Saturation field of competing exchange on a modulated square lattice, J = (−1, 0.6, 1)

Spins 1/2 sit on an infinite square lattice with a periodic pattern of couplings. Its 2D cell has eight sites (A1, A2, B1 to B4, C1, C2), and B1(0,−1) is B1 shifted by (0,−1) cells. Each cell's 16 bonds form three symmetry classes:
class 1, J₁ = −1: A1–B3, A1–B4, A2–B1(0,−1), A2–B2 (making three-site paths)
class 2, J₂ = 0.6: B1–C1, B1–C2, B2–C1, B2–C2(1,−1), B3–C1, B3–C2(0,−1), B4–C1(−1,0), B4–C2 (making a connected net)
class 3, J₃ = 1: A1–B1, A1–B2(−1,0), A2–B3, A2–B4(1,−1) (making three-site paths)
H = Σ J Sᵢ·Sⱼ − h Σ Sᶻᵢ counts each bond once, with ħ = 1. Bound h*, the least h at which the fully polarized state is a ground state.

Bounds are rounded outwards (lower ones down, upper ones up), and a tiny safety margin can shift even round values. Gaps come from the printed bounds.

Let p₁, p₂, p₃ average the singlet projector Π = 1/4 − S·S by class, and n average ν = 1/2 − Sᶻ. A cell's energy exceeds the polarized state's by 4p₁ − 4.8 p₂ − 4p₃ + 8hn. Since 0 ≤ Πᵢⱼ ≤ νᵢ + νⱼ, and the antiferromagnetic couplings sum to 2 at A1, 2.2 at B1 and 2.4 at C1, h* ≤ 2.4.

Give a magnon, or one flipped spin, the amplitudes u = 0, 0, −1, −1, −1, −1, 2, 2 on A1, A2, B1, B2, B3, B4, C1, C2 in every cell. A bond's Π is then (Δu)²/2, and by class Σ(Δu)² is 4 × 1² = 4, 8 × 3² = 72 and 4 × 1² = 4. So h* ≥ (−4 + 0.6 × 72 + 4)/(2 × 12) = 9/5 = 1.8.

A search for compact bound states of two, three or four magnons found none that beats one magnon.

Spread the coefficients of 4p₁ − 4.8 p₂ − 4p₃ + 8hn over a cluster to make an operator W, perhaps with added terms whose weights cancel over equivalent places. If W ≥ 0, then summing its symmetry copies shows that no state lies below the polarized one, so h* ≤ h. Here is one of 12 clusters tried with tuned weights, the best trade-off of bound and simplicity in its size range:
I, B1 with three of its four neighbours and two further sites: B1, A1, C1, C2, B3, B4
The table has the best h at which a search by Newton's method certified each, to 0.001, with the number of free weights in brackets.
cluster | sites | equal weights | tuned weights | added pair terms | added three-site terms | gap relative to 1.800 | seconds
I | 6 | 3.158 | 1.801 (2) | 1.801 (4) | none free | 0.056% | 0.7

At h = 1.81, number the sites of I from 1 to 6 and share out these weights evenly:
Π, class 1, total 4: 4 over 2–5, 2–6
Π, class 2, total −4.8: −1.84 over 1–3, 1–4; −2.96 over 3–5, 4–6
Π, class 3, total −4: −4 over 1–2
ν, A sites, total 3.62: 3.62 over 2
ν, B sites, total 7.24: 4.78 over 1; 2.46 over 5, 6
ν, C sites, total 3.62: 3.62 over 3, 4
With 1 to 6 flipped spins, W's lowest levels are 0.011, 0.14, 0.50, 3.2, 5.9, 14. Interval Cholesky factorization proves W ≥ 0.010 outside the polarized state, where it vanishes, so h* ≤ 1.81. The table's 1.801 comes from a separate certificate at that h, with the weights tuned to seven decimals.

The best upper bound is the table's entry for I with tuned weights, whose certificate isn't printed. So 1.800 ≤ h* ≤ 1.801. The two sides are only 0.001 apart.